Spectral gap of a quantum graph with eleven vertices and 17 wires

The wires are AB, BE, BI, CF, GH, HJ, IJ of length 1; AC, AD, BD, CD, DG, EG, EJ, FI, FK, HI of length 2. The Hamiltonian is −d²/dx², with ψ continuous and outgoing slopes that add up to zero at each vertex, so λ₁ = 0. Bound the gap λ₂. How far does it rise when two vertices are merged?

Bounds are rounded outwards (lower ones down, upper ones up). Percentages and ratios come from the printed bounds.

Cutting FK disconnects the graph, so rearrangement compares it only with an interval of the same length 27 (Nicaise): λ₂ ≥ π²/729 ≥ 0.0135.

From above, take ψ linear on each wire, with A = 1, B = −1, C = 4, D = 0, E = −3, F = 6, G = −3, H = −3, I = −1, J = −3, K = 10.

wire | ℓ | ∫ψ′² | ∫ψ | ∫ψ²
AB | 1 | 4 | 0 | 1/3
AC | 2 | 9/2 | 5 | 14
AD | 2 | 1/2 | 1 | 2/3
BD | 2 | 1/2 | −1 | 2/3
BE | 1 | 4 | −2 | 13/3
BI | 1 | 0 | −1 | 1
CD | 2 | 8 | 4 | 32/3
CF | 1 | 4 | 5 | 76/3
DG | 2 | 9/2 | −3 | 6
EG | 2 | 0 | −6 | 18
EJ | 2 | 0 | −6 | 18
FI | 2 | 49/2 | 5 | 62/3
FK | 2 | 8 | 16 | 392/3
GH | 1 | 0 | −3 | 9
HI | 2 | 2 | −4 | 26/3
HJ | 1 | 0 | −3 | 9
IJ | 1 | 4 | −2 | 13/3
all | 27 | 137/2 | 5 | 844/3

With its mean removed, λ₂ ≤ (137/2)/(844/3 − 5²/27) = 3699/15142 ≤ 0.2443.

On all such functions, ∫ψ′² − 0.24∫ψ² has the diagonal (1.6, 3.1, 1.6, 1.36, 1.6, 1.6, 1.6, 2.18, 2.52, 2.18, 0.34) and the off-diagonals −1.04 for ℓ = 1 and −0.58 for ℓ = 2. Of its pivots 1.60, 2.42, 1.33, 0.109, −1.38, 5.48, 2.18, 1.68, 2.93, 1.13, 0.0079, one is negative, so these functions' gap exceeds 0.24. The rest of a general ψ vanishes at the vertices, adds its energy without a cross term, and costs at least π²/4. By Cauchy–Schwarz, 1/λ₂ ≤ 1/0.24 + 4/π², so λ₂ ≥ 0.2187. Dividing the wires into equal elements, the same two arguments give:

length | nodes | lower | upper | width/upper | time
1 | 21 | 0.2267 | 0.2321 | 2.3% | 2 ms
1/2 | 48 | 0.2274 | 0.2288 | 0.61% | 4 ms
1/4 | 102 | 0.22763 | 0.22797 | 0.15% | 10 ms
1/8 | 210 | 0.227675 | 0.227758 | 0.036% | 40 ms

On a wire of length ℓ, a solution of energy k² is fixed by its end values, which allows an exact count. The number of levels below k² is Σ⌊kℓ/π⌋ plus the number of negative Gaussian pivots of the vertex matrix with diagonal Σ cot kℓ and off-diagonals −1/sin kℓ.

Here every kℓ is below π, so only the pivots count.

k | pivots, A to K | count
0.47716 | 3.35, 5.10, 2.78, 0.159, −5.31, 9.57, 4.49, 3.52, 6.06, 2.31, 5.8×10⁻⁵ | 1
0.47717 | 3.35, 5.10, 2.78, 0.159, −5.32, 9.57, 4.49, 3.52, 6.06, 2.31, −7.7×10⁻⁶ | 2

The count alone gives 0.2276816 ≤ λ₂ ≤ 0.2276913, and its lower bound is 17 times the first one.

Merging is one constraint, so the new gap lies between λ₂ and λ₃. The same count gives λ₃ ≤ 0.3537, and is repeated for eight of the 55 pairs, starting where the trial ψ differs most.

merged | trial ψ at its vertices | new λ₂ ≥ | new λ₂ ≤ | change of midpoint
E with K | −3, 10 | 0.33113 | 0.33114 | +45%
A with K | 1, 10 | 0.27250 | 0.27251 | +20%
C with G | 4, −3 | 0.31125 | 0.31126 | +37%
B with C | −1, 4 | 0.30378 | 0.30379 | +33%
F with K | 6, 10 | 0.24975 | 0.24976 | +9.7%
A with I | 1, −1 | 0.23273 | 0.23274 | +2.2%
G with I | −3, −1 | 0.23828 | 0.23829 | +4.7%
E with G | −3, −3 | 0.22778 | 0.22779 | +0.04%

Among these, the largest rise is 45%, for E with K.